Interstitial ordering on the fcc lattice, with a hard core, V₅ and V₆

The infinite fcc lattice consists of the integer points (x, y, z) with x + y + z even, with metric R² = x² + y² + z². Each site has an occupation n = 0 or 1, and H = Σ V nᵢnⱼ, counting each pair once, with couplings labelled by symmetry class. No two particles may form a pair of class 1, 2, 3 or 4. The particles model guest atoms in the octahedral holes of an fcc host, ignoring any lower symmetry of the host.

class | R² | example | pairs per site
1 | 2 | (0,0,0) to (1,1,0) | 6
2 | 4 | (0,0,0) to (2,0,0) | 3
3 | 6 | (0,0,0) to (2,1,1) | 12
4 | 8 | (0,0,0) to (2,2,0) | 6
5 | 10 | (0,0,0) to (3,1,0) | 12
6 | 12 | (0,0,0) to (2,2,2) | 4

Bound the least energy per site E₀ at each filling θ from 0 to close packing, for (V₅, V₆) = (−5, 2), (20, −13), (10, 7) and (8, 1).

With spatial averages θ = ⟨n⟩ and P = ⟨nᵢnⱼ⟩, the energy per site is E = 12V₅P₅ + 4V₆P₆. An inequality that holds in every state of a small cluster can be averaged over all the cluster's symmetry images. That makes it a linear constraint on these moments in any configuration, periodic or not. Below, a, b, c, … are the values on a cluster's sites, in order, and brackets give the classes of their pairs. Coexisting domains of two structures attain the chord between their points (θ, E). Kanamori's method proves a chord to be E₀ by writing E minus the chord as a sum of nonnegative terms.

For (−5, 2), E = −60P₅ + 8P₆. A search of periodic cells suggests these structures, with moments (θ, P₅, P₆):
I: the empty lattice; (0, 0, 0); E = 0
II: particles only at (0,0,0), with periods (3,−1,0), (1,0,3), (0,3,−1) (14-site cell); (1/14, 1/56, 0); E = −15/14
III: particles only where 4x − y + 3z ≡ 0 mod 13 (13-site cell); (1/13, 1/52, 1/52); E = −1

On the 5-site cluster a (1,0,−1), b (0,0,0), c (2,0,0), d (1,3,0), e (1,0,1) [ab, ac, ae, bc, be, ce excluded; ad, bd, cd, de in class 5], the integer N = a+b+c−d+e has ⟨N⟩ = 3θ and ⟨N²⟩ = 5θ − 8P₅, so N(N−1) ≥ 0 gives L₁ = θ − 4P₅ ≥ 0.
Chord I–II is exact, as E + 15θ = 15L₁ + 8P₆ ≥ 0.
On the 14-site cluster a (0,0,0), b (2,0,0), c (1,1,0), d (0,2,0), e (2,2,0), f (1,0,1), g (0,1,1), k (2,1,1), l (1,2,1), m (0,0,2), o (2,0,2), p (1,1,2), r (0,2,2), s (2,2,2) [87 pairs excluded; as, br, do, em in 6], N = a+b+c+d+e+f+g+k+l+m+o+p+r+s has ⟨N⟩ = 14θ and ⟨N²⟩ = 14θ + 8P₆, so (N−1)(N−2) ≥ 0 gives L₂ = 1 − 14θ + 4P₆ ≥ 0.
Chord II–III is exact, as E − (13θ − 2) = 15L₁ + 2L₂ ≥ 0.
On a (1,0,−1), b (0,1,−1), c (2,1,−1), d (1,2,−1), e (0,0,0), f (2,0,0), g (1,1,0), k (0,2,0), l (2,2,0), m (1,0,1), o (0,1,1), p (2,1,1), r (1,2,1) [all pairs excluded], only one particle fits, so L₃ = 1 − 13θ ≥ 0.
Also 1/13 − θ = (1/13)L₃, so III is close-packed.

So at chemical potential μ the ground state has θ = 1/14 for −15 < μ < 13. A linear program at fixed θ also bounds E₀, starting from the range that the one-site moment leaves each term alone (Fréchet's inequalities). The table gives its bound at the θ of II and III as larger clusters are admitted, and the worst gap there, relative to |E| = 15/14 of II.

θ | 1/14 | 1/13 | gap
each term alone (Fréchet) | −30/7 | −60/13 | 337%
plus L on ≤ 5 sites | −15/14 | −15/13 | 14%
plus L on ≤ 13 sites | −15/14 | −15/13 | 14%
plus L on ≤ 14 sites | −15/14 | −1 | 0

For (20, −13), E = 240P₅ − 52P₆. The candidates are:
I: θ = 0, E = 0
IV: particles only at (0,0,0), with periods (2,2,2), (2,−2,2), (−2,2,2) (16-site cell); (1/16, 0, 1/16); E = −13/4
III: θ = 1/13, E = 47/13

On a (0,1,−1), b (2,1,−1), c (1,−1,0), d (−1,1,0), e (3,1,0), f (0,2,0), g (2,2,0), k (0,−1,1), l (2,−1,1), m (0,0,2), o (2,0,2), p (1,1,2), add these lines, whose means follow the arrows:
  a + b + f + g → 4θ
  −(ae + am + ap + bd + bo + bp + cf + cg + dg + ef + fk + gl) → −12P₅
  −(al + bk + fo + gm) → −4P₆
  dl + do + ek + em − (ao + bm + fl + gk) → 0, in a further class 7, with R² = 14
Over 42 allowed states the least sum is 0, so L₄ = θ − 3P₅ − P₆ ≥ 0.
Chord I–IV is exact, as E + 52θ = 52L₄ + 396P₅ ≥ 0.
On a (0,−1,−1), b (−1,0,−1), c (1,0,−1), d (0,1,−1), e (−1,−1,0), f (1,−1,0), g (0,0,0), k (2,0,0), l (−1,1,0), m (1,1,0), o (0,2,0), p (0,−1,1), r (−1,0,1), s (1,0,1), t (0,1,1), u (0,0,2) [108 pairs excluded; ao, au, bk, bu, cu, du, ek, eo, fo, kl, kr, op in 5], N = a+b+c+d+e+f+g+k+l+m+o+p+r+s+t+u has ⟨N⟩ = 16θ and ⟨N²⟩ = 16θ + 24P₅, so (N−1)(N−2) ≥ 0 gives L₅ = 1 − 16θ + 12P₅ ≥ 0.
Chord IV–III is exact, as E − (476θ − 33) = 52L₄ + 33L₅ ≥ 0.
So θ = 1/16 for −52 < μ < 476. At θ = 1/13 the linear program's bound, with Fréchet's inequalities always kept, drops from 47/13 to 8/13 without L₄ and −4 without L₅. No other single L matters there.

For (10, 7), E = 120P₅ + 28P₆. The candidates are:
I: θ = 0, E = 0
V: particles only where 4x + 5y + 2z ≡ 0 mod 20 (20-site cell); (1/20, 0, 0); E = 0
VI: particles only where 6x + 5y + 3z ≡ 0 mod 15 (15-site cell); (1/15, 1/90, 0); E = 4/3
III: θ = 1/13, E = 37/13

Chord I–V is exact, as E = 120P₅ + 28P₆ ≥ 0.
On a (1,0,−1), b (0,1,−1), c (2,1,−1), d (1,2,−1), e (1,−1,0), f (0,0,0), g (2,0,0), k (−1,1,0), l (1,1,0), m (0,2,0), o (2,2,0), p (0,−1,1), r (2,−1,1), s (−1,0,1), t (1,0,1), u (0,1,1), v (2,1,1), w (1,2,1), β (1,−1,2), γ (0,0,2), ζ (2,0,2), η (1,1,2), κ (0,2,2), ξ (2,2,2), add:
  16ξ − 3(d + β) − 6(a + b + c + e + f + g + k + l + m + o + p + r + s + t + u + v + w + γ + ζ + η + κ) → −116θ
  6(aγ + aζ + aη + bγ + bη + bκ + ck + cζ + cη + em + eo + ew + gk + gs + ko + kv + mp + or + pw + pκ + rs + rw + sv + sζ) + 3(aβ + de + dη + dκ + wβ + βκ) → 162P₅
  6(br + cp + gκ + mζ + oγ) + 3(ds + kβ) − 16fξ → 20P₆
  6(aκ + bζ + cs + cγ + cκ + eκ + kr + kζ + mr + op + os + rκ) + 3(bβ + cβ + dp + dr + dγ + dζ + mβ + oβ) − 16(aξ + bξ + eξ + kξ + pξ + sξ) → 0, in class 7
Over 128 allowed states the least sum is −6, so L₆ = 3 − 58θ + 81P₅ + 10P₆ ≥ 0.
Chord V–VI is not proved: E − (80θ − 120/29) = (40/29)L₆ + (240/29)P₅ + (412/29)P₆ ≥ 0 falls 4/29 short, at moments (3/58, 0, 0) for which no structure was found.
On a (1,0,−1), b (0,1,−1), c (2,1,−1), d (1,2,−1), e (1,−1,0), f (0,0,0), g (2,0,0), k (1,1,0), l (0,2,0), m (2,2,0), o (0,−1,1), p (2,−1,1), r (1,0,1), s (0,1,1), t (2,1,1), u (1,2,1), v (1,−1,2), w (0,0,2), β (2,0,2), γ (1,1,2), add:
  d + v − 2(a + b + c + e + f + g + k + l + m + o + p + r + s + t + u + w + β + γ) → −34θ
  2(aw + aβ + aγ + bw + bγ + cβ + cγ + el + em + eu + lo + mp + ou + pu) − (av + de + dγ + uv) → 24P₅
  2(bp + co + lβ + mw) → 8P₆
  2(bβ + cw + lp + mo) − (bv + cv + do + dp + dw + dβ + lv + mv) → 0, in class 7
Over 56 allowed states the least sum is −2, so L₇ = 1 − 17θ + 12P₅ + 4P₆ ≥ 0.
On a (1,0,−1), b (0,1,−1), c (2,1,−1), d (1,2,−1), e (1,−1,0), f (0,0,0), g (2,0,0), k (−1,1,0), l (1,1,0), m (3,1,0), o (0,2,0), p (2,2,0), r (0,−1,1), s (2,−1,1), t (−1,0,1), u (1,0,1), v (3,0,1), w (0,1,1), β (2,1,1), γ (1,2,1), ζ (0,0,2), η (2,0,2), κ (1,1,2), add:
  d − (k + m + r + s + t + v + ζ + η) − 2(a + b + c + e + f + g + l + o + p + u + w + β + γ + κ) → −35θ
  2(aκ + bκ + cκ + eo + ep + eγ) + aζ + aη + bm + bζ + ck + cη + fm + fv + gk + gt + kp + kβ + mo + mw + or + ps + rγ + sγ + tβ + vw − (de + dκ) → 30P₅
  bs + cr + dt + dv + oη + pζ → 6P₆
  bv + bη + ct + cζ + os + ov + pr + pt − 2(dr + ds + dζ + dη) → 0, in class 7
Over 95 allowed states the least sum is −2, so L₈ = 2 − 35θ + 30P₅ + 6P₆ ≥ 0.
Chord VI–III is exact, as E − ((295/2)θ − 17/2) = (5/2)L₇ + 3L₈ ≥ 0.

For (8, 1), E = 96P₅ + 4P₆. The candidates are:
I: θ = 0, E = 0
V: θ = 1/20, E = 0
IV: θ = 1/16, E = 1/4
III: θ = 1/13, E = 25/13

Chord I–V is exact, as E = 96P₅ + 4P₆ ≥ 0.
Chord V–IV is not proved: E − (20θ − 30/29) = (10/29)L₆ + (1974/29)P₅ + (16/29)P₆ ≥ 0 falls 1/29 short, at moments (3/58, 0, 0) for which no structure was found.
On a (1,0,−1), b (0,1,−1), c (1,−1,0), d (0,0,0), e (2,0,0), f (−1,1,0), g (1,1,0), k (0,2,0), l (2,2,0), m (0,−1,1), o (−1,0,1), p (1,0,1), r (0,1,1), s (2,1,1), t (1,2,1), u (0,0,2), v (2,0,2), w (1,1,2), β (0,2,2), γ (2,2,2), add:
  γ − (a + b + c + d + e + f + g + k + l + m + o + p + r + s + t + u + v + w + β) → −18θ
  au + av + aw + bu + bw + bβ + ck + cl + ct + ef + eo + fl + fs + km + mt + mβ + os + ov → 18P₅
  eβ + kv + lu − dγ → 2P₆
  aβ + bv + cβ + fv + lm + lo − (aγ + bγ + cγ + fγ + mγ + oγ) → 0, in class 7
Over 55 allowed states the least sum is −1, so L₉ = 1 − 18θ + 18P₅ + 2P₆ ≥ 0.
Chord IV–III is exact, as E − (116θ − 7) = 10L₄ + 7L₉ ≥ 0.

The searches whose results were kept took 2 s, with candidate clusters and inequalities already listed.